Dicke model of 50 + 50 qubits

Qubits with Pauli matrices X, Y, Z form groups of N = 50 and 50, and Σₛ sums over group s. They couple to an untruncated mode through q = a + a† and yₛ = ΣₛXᵢ/√Nₛ. In units of a's quantum,
H = a†a + 0.125Σ₁Zᵢ + 0.5Σ₂Zᵢ + 0.6qy₁ + 0.6qy₂.
Enclose the ground energy E over all spin sectors, and ⟨q²⟩.

Bounds are rounded outwards (lower ones down, upper ones up), and product states' energies are rounded up. Gaps come from the printed numbers.

With |A|² = A†A, a†a = |a − a†|²/4 + q²/4 − 1/2, so the commuting coordinates x = (q, y₁, y₂) have the potential xᵀKx/4, with K = [1, 1.2, 1.2; 1.2, 0, 0; 1.2, 0, 0]. The qubits' splittings are Δ = 0.25, 1. If each group were an oscillator (Holstein–Primakoff), the squared frequencies would be the eigenvalues of diag(1, 0.25, 1)(K + diag(0, 0.25, 1)), so z³ − 2.0625z² − 0.675z + 0.3875 = 0 and z ≈ −0.537, 0.316, 2.28. A negative root means that ⟨X⟩ = 0 is unstable at large N, so there is no estimate. A product state with ⟨X⟩ = 0.996, 0.941, and each mode in its best Gaussian state, gives E ≤ −76.5540. Ritz's method on 7936 permutation-symmetric states about it gives E ≤ −76.5654, a gain of C ≈ 0.0114.

From below, subtract |A|²/4 for one operator A on each mode and each qubit, as if the ground state were a Gaussian in x.
For a: A = (a − a†) + 0.9819q + 1.3955y₁ + 0.9484y₂. Its commutator leaves (0.9819 − 1)/2 = −0.00905.
For a qubit of group 1: A = −icY + 1.6733(X − y₁/√50) + (0.0197q + 0.1081y₁ − 0.0654y₂)/√50. Its own X has the weight 1.6733 + (0.1081 − 1.6733)/50 = 1.641996, so c = 0.25/1.641996 ≈ 0.15225 makes the commutator supply 0.125Z. In the sum over the group, Σ(X − y/√N)² = N − y² and its cross terms cancel, so the group costs 50(c² + 1.6733²)/4 ≤ 35.289.
For a qubit of group 2: A = −icY + 1.722(X − y₂/√50) + (0.1881q − 0.9169y₁ + 1.4357y₂)/√50. Its own X has the weight 1.722 + (1.4357 − 1.722)/50 = 1.716274, so c = 1/1.716274 ≈ 0.582658, and the cost is 50(c² + 1.722²)/4 ≤ 41.3097.
Let W's rows be the linear forms in x that end each A. What is left of K is
K + diag(0, 1.6733², 1.722²) − WᵀW = [0.00010269, 0.00009787, −0.00000075; 0.00009787, 0.00012142, −0.00002913; −0.00000075, −0.00002913, 0.00030979].
That is positive semidefinite, with the nonzero pivots 1.0e-4, 2.8e-5, 2.8e-4, so E ≥ −0.00905 − 35.289 − 41.3097 = −76.60775.

With more digits, and with parts of W left out:
restriction | lower bound | gap/C | time
no x in the mode's A (adiabatic) | −77.055 | 43 | 10 ms
W diagonal | −77.239 | 59 | 10 ms
no q in the qubits' A | −76.614 | 4.3 | 10 ms
no y in the mode's A | −77.054 | 43 | 10 ms
no restriction | −76.6021 | 3.2 | 10 ms

Re-optimized squares give H + 0.01q² ≥ −74.0019 and H − 0.01q² ≥ −79.4328. Subtracting E ≤ −76.5654 and dividing shows 256.35 ≤ ⟨q²⟩ ≤ 286.74 in the ground state, where a's vacuum has 1.

With one thing changed, and C taken afresh in each row:
change | product state's ⟨X⟩ | its energy | oscillator estimate | E | gap/C
mode–qubit couplings × 0.25 | 0, 0 | −31.250000 | −31.283913 | [−31.283831, −31.283817] | 4.1e-4
× 0.5 | 0.884, 0.427 | −33.262 | unstable | [−33.361, −33.318] | 0.77
× 0.75 | 0.986, 0.826 | −48.377 | unstable | [−48.448, −48.404] | 1.6
× 1.5 | 0.999, 0.988 | −164.0416 | unstable | [−164.0693, −164.0472] | 3.9
× 2 | 1, 0.996 | −289.082 | unstable | [−289.167, −289.152] | 0.21
each N × 4 | 0.996, 0.941 | −306.216 | unstable | [−306.265, −306.227] | 3.5
each N × 20 | 0.996, 0.941 | −1531.081 | unstable | [−1531.131, −1531.093] | 3.2